The Hartree–Fock weight in 1H-indazole, from energy moments

1H-Indazole, C₇H₆N₂, has the SMILES c1ccc2[nH]ncc2c1, whose order numbers its heavy atoms. It is held planar, with these (y, z) in Å: C1 (−0.71, 1.87), C2 (0.71, 1.86), C3 (1.43, 0.68), C4 (0.70, −0.52), N5 (1.08, −1.83), N6 (0.02, −2.69), C7 (−1.06, −1.92), C8 (−0.72, −0.53), C9 (−1.43, 0.68). Hydrogens lie on the outer bisectors, with C–H = 1.09 Å and N–H = 1.01 Å. Ĥ is the Coulomb Hamiltonian of 8 of its 10 valence π electrons (54 electrons in all are frozen) in 8 orbitals: π₂² π₃² π₄² π₅² of Hartree–Fock (RHF) in 6-31G, and the 4 virtual π combinations closest to the STO-3G space. Its rounded integrals define a finite-basis problem, not the continuum one. Energies are in mEh, with totals counted from E(RHF) = −377.288 Eh. The Fock levels are π₂ −484 (20% each on C1 and C2), π₃ −410 (27% on C7), π₄ −325 (24% on C8), π₅ −308 (23% on C3), π₆ 174, π₇ 241, π₈ 307 (31% on C7) and π₉ 460 (21% on C8). Percentages are uncertified weights of orbitals on atoms and, below, of vectors in excitations i → a of the RHF determinant (only the largest are listed).

ψ is the lowest of 1764 ¹A′ states (in Cs), with energy E₀. Bound w = |⟨Φ|ψ⟩|², for the RHF determinant Φ, from its Lanczos coefficients a_k (diagonal) and b_k, which encode its energy moments, and a sharp floor under the second level. Bounds are rounded outwards. Widths are taken from the printed bounds; other table entries, intermediate steps and diagnostics use unrounded values.

As exceptions, (V/D)², the share of the variance and the share of the slack come from the printed numbers.

The second ¹A′ level (24% π₄ → π₆), rounded down, is β = 147. A verified Cholesky factorization of Ĥ − β plus a rank-one term proves that only ψ lies below it (this step needs the whole matrix, and is not timed below). So w is Φ's whole weight below 147. These are the heaviest excitations in ψ, each with the norm V and mean energy D of its part of ĤΦ, and the first-order weight (V/D)² (all uncertified):
excitation | coupling V | energy D | (V/D)² | weight in ψ
π₄ π₅ → π₆ π₇ | 76 | 739 | 0.011 | 0.0097
π₃ π₅ → π₆ π₈ | 69 | 956 | 0.0052 | 0.0091
π₅² → π₆² | 52 | 603 | 0.0074 | 0.0063
π₃ π₄ → π₆ π₈ | 48 | 897 | 0.0029 | 0.0060
π₄² → π₆² | 52 | 629 | 0.0068 | 0.0050

Their V² make up 27% of the variance, b₁² = 258.13². With a₁ = 0, Cantelli's inequality gives w ≥ 147²/(147² + 258.13²) ≈ 0.244. Next, a₂ = 852.61, so the Ritz values are 426.305 ∓ √(426.305² + 258.13²) = −72.06 and 924.67. As E₀ is below the first, averaging (Ĥ − 924.67)² in Φ gives w ≤ (258.13² + 924.67²)/996.73² ≈ 0.928 (Gauss). For the other side, the pivots of the Lanczos matrix minus β start from d₁ = −147, with d₂ = 852.61 − 147 + 258.13²/147 = 1158.9. Closing the chain with a* = β + b₂²/d₂ = 147 + 417.00²/1158.9 = 297.0 makes β an eigenvalue, with the levels −119.9, 147 and 1122.6 (Gauss–Radau) and the lowest eigenvector (1, −0.4646, 0.4647). No spectrum with these moments has less weight below β (Chebyshev–Markov–Stieltjes), so w ≥ 1/(1 + 0.4646² + 0.4647²) ≈ 0.698.

Repeating this for 9 steps (11 ms to find a_k and b_k), the lowest levels also enclose E₀ (Lehmann, Ritz). The last column uses the uncertified w = 0.8877:
k | a_k | b_k | d_k | a* | E₀ ≥ | E₀ ≤ | w ≥ | w ≤ | width/(1 − w)
1 | 0 | 258 | −147 | −306 | −453.3 | 0 | 0.244 | 1 | 6.7
2 | 853 | 417 | 1159 | 297 | −120.0 | −72.0 | 0.698 | 0.928 | 2.0
3 | 1347 | 638 | 1050 | 535 | −92.0 | −81.9 | 0.833 | 0.902 | 0.61
4 | 1665 | 758 | 1130 | 655 | −86.8 | −84.1 | 0.870 | 0.893 | 0.20
5 | 1990 | 859 | 1335 | 699 | −85.36 | −84.68 | 0.8826 | 0.8892 | 0.059
6 | 2095 | 887 | 1396 | 710 | −85.00 | −84.81 | 0.8862 | 0.8883 | 0.019
7 | 1914 | 907 | 1204 | 830 | −84.911 | −84.856 | 0.88723 | 0.88792 | 0.0061
8 | 2077 | 959 | 1247 | 885 | −84.887 | −84.869 | 0.88753 | 0.88779 | 0.0023
9 | 2096 | 981 | 1211 | 943 | −84.8798 | −84.8736 | 0.887637 | 0.887733 | 0.00085

At k = 3, 79% of the slack is in the lower bound, whose spectrum puts 0.094 at 147. The true second level has 2.9×10⁻⁵, and the heaviest excited levels have 0.0043 at 413 (19% π₄ → π₉), 0.0081 at 428 (13% π₄ π₅ → π₆²) and 0.020 at 452 (20% π₄ π₅ → π₆ π₇), uncertified. Lowering β to 31 or −39 would leave w ≥ 0.704 or 0.316. Knowing E₀ = −84.88 would give Eckart's w ≥ 147/231.88 ≈ 0.633, and Gordon's w ≤ 1/(1 + (84.88/258.13)²) ≈ 0.903, and then [0.854, 0.891] at k = 2, [0.8805, 0.8885] at k = 3 and [0.8859, 0.8880] at k = 4.